The spin population of C in triplet CN⁺ from energy bounds alone

CN⁺ has a bond of 1.23 Å, with z pointing from C to N. Ĥ is the Coulomb Hamiltonian of 8 electrons (4 more are frozen) in 8 orbitals: 3σ² 4σ² 1π³ 5σ¹ of Hartree–Fock (ROHF) in cc-pVTZ, and the 3 virtual combinations closest to the STO-3G space. Its rounded integrals define a finite-basis problem, not the continuum one. Energies are in mEh, with totals counted from E(ROHF) = −91.764 Eh. The spin-averaged Fock levels are 3σ −1633 (59% on N), 4σ −1017 (88% on N), 1π −893/−669, 5σ −707 (94% on C), 2π −158/−123 and 6σ 502 (54% on C). Percentages are uncertified weights of orbitals on atoms and, below, of vectors in excitations i → a of the ROHF determinant (only the largest are listed).

ψ is the lowest of 592 ³B₂ states (in C₂v), and A is the spin population of C, n↑ − n↓ on that atom for the largest S_z. Operators are projected on these states. Atomic orbitals are the valence STO-3G functions, projected on the active orbitals and Löwdin-orthogonalized. Enclose ⟨A⟩ in ψ from the concavity of the lowest energy of Ĥ + λA, using a sharp floor under the second level and these trial states, found anew at each λ in fixed orbitals: configuration interaction truncated by excitation rank. Bounds are rounded outwards. Widths are taken from the printed bounds; other table entries, intermediate steps and diagnostics use unrounded values.

As exceptions, the worked example's bounds on ⟨A⟩, its δ, each λ* and ratios quoted in the text come from the printed numbers. The Ritz bound U is rounded up, and Temple's L down.

Shell by shell, ROHF gives 0.4771 (1π) + 0.9391 (5σ) ≈ 1.416. A's spectrum lies between A₋ = −2 and A₊ = 4. With ψ as a trial state, the lowest ³B₂ level of Ĥ + λ(A − 1.4) obeys E₀(λ) ≤ E₀(0) + λ(⟨A⟩ − 1.4). So ⟨A⟩ is enclosed by a Ritz bound U ≥ E₀(0) and Temple's L = E − σ²/(β − E) ≤ E₀(±λ), where E and σ are a trial state's mean energy and spread. β is the second level (at λ = 0, 69% 4σ → 5σ) rounded down, and is proved by an untimed Cholesky factorization after lifting the lowest state. λ is in mEh.

CISDTQ (502 functions) has U = −126.28. At λ = 20, L = −129.685 − 32.433²/(−3 + 129.685) ≈ −137.99, so ⟨A⟩ ≥ 1.4 + (−137.99 + 126.28)/20 ≈ 0.81. At λ = −50, L = −131.945 − 26.315²/(66 + 131.945) ≈ −135.45, so ⟨A⟩ ≤ 1.4 + (−126.28 + 135.45)/50 ≈ 1.59.
λ | E | σ | β | L | ⟨A⟩
−200 | −218.33 | 32.1 | 127 | −221.32 | ≤ 1.88
−100 | −152.02 | 26.9 | 109 | −154.81 | ≤ 1.69
−50 | −131.95 | 26.3 | 66 | −135.45 | ≤ 1.59
−20 | −126.40 | 27.5 | 37 | −131.03 | ≤ 1.64
−10 | −125.94 | 28.3 | 27 | −131.19 | ≤ 1.90
0 | −126.28 | 29.4 | 17 | −132.32 | –
5 | −126.78 | 30.0 | 12 | −133.29 | ≥ −0.01
10 | −127.50 | 30.8 | 7 | −134.54 | ≥ 0.57
20 | −129.68 | 32.4 | −3 | −137.99 | ≥ 0.81
50 | −142.70 | 39.2 | −30 | −156.31 | ≥ 0.79
100 | −186.85 | 52.2 | −66 | −209.44 | ≥ 0.56

Summed over excited states, the uncertified curvature −E₀″(0) is χ = 2×0.636²/144 (69% 4σ → 5σ) + 2×0.516²/272 (92% 1π → 2π) + 2×0.369²/336 (84% 1π → 2π) + … ≈ 0.00884. If the uncertainty δ = U − L(0) = 6.04 and χ stayed constant, ±λ would give a width of 2δ/λ + χλ, which is least, 0.65, at λ* = √(12.08/0.00884) ≈ 37. Of the actual 0.78, rounding aside, about 61% comes from the errors of L, 37% from curvature and the rest from the error of U.

For each trial space, trying round λ in a range set by λ*, the excitation gap and A's spread, and with the width in units of 0.0951, the distance from ROHF's 1.4162 to the uncertified true 1.3211:
trial | dimension | ms each | δ | λ* | best λ tried | lower | upper | width
ROHF | 1 | <0.1 | 12000 | 1600 | 10, −200 | A₋ | A₊ | 63
CIS | 14 | 0.2 | 8400 | 1400 | 10, −200 | A₋ | A₊ | 63
CISD | 91 | 0.5 | 180 | 200 | ±200 | A₋ | 2.5 | 47
CISDT | 288 | 3 | 120 | 160 | ±200 | −0.8 | 2.2 | 32
CISDTQ | 502 | 12 | 6.0 | 37 | 20, −50 | 0.81 | 1.59 | 8.2
CISDTQ5 | 582 | 19 | 0.33 | 8.6 | ±10 | 1.23 | 1.40 | 1.8

From CISDTQ to CISDTQ5, δ shrinks 18-fold and the width 4.6-fold. The ROHF value, 1.416, is first excluded by CISDTQ5, and that proves that correlation in this space lowers ⟨A⟩ by 0.01 to 0.19. ⟨A⟩ is positive, as CISDTQ is the first to prove. Of the uncertified shift, −0.0951, changes of spin occupation (chiefly 4σ +0.051, 1π −0.038, 5σ −0.073, 2π +0.051 and 6σ +0.004) supply −0.0492. The other −0.0459 is off-diagonal, A_pq times the spin density matrix, with its largest terms from 1π–2π (2×0.493×0.0652 ≈ 0.064), 4σ–5σ (2×0.201×(−0.139) ≈ −0.056) and 1π–2π (2×0.499×(−0.0380) ≈ −0.038).

Varying C–N, with new orbitals, CISDTQ5 gives:
C–N | ROHF value | β − U | δ | λ | lower | upper
1.10 Å | 1.46 | 146 | 0.16 | ±10 | 1.393 | 1.485
1.23 Å | 1.416 | 144 | 0.33 | ±10 | 1.23 | 1.40
1.40 Å | 1.112 | 135 | 0.46 | ±10 | 0.96 | 1.20
1.70 Å | 0.451 | 100 | 0.60 | ±10 | 0.30 | 0.59
2.00 Å | 0.433 | 83 | 0.60 | ±10 | −0.16 | 0.06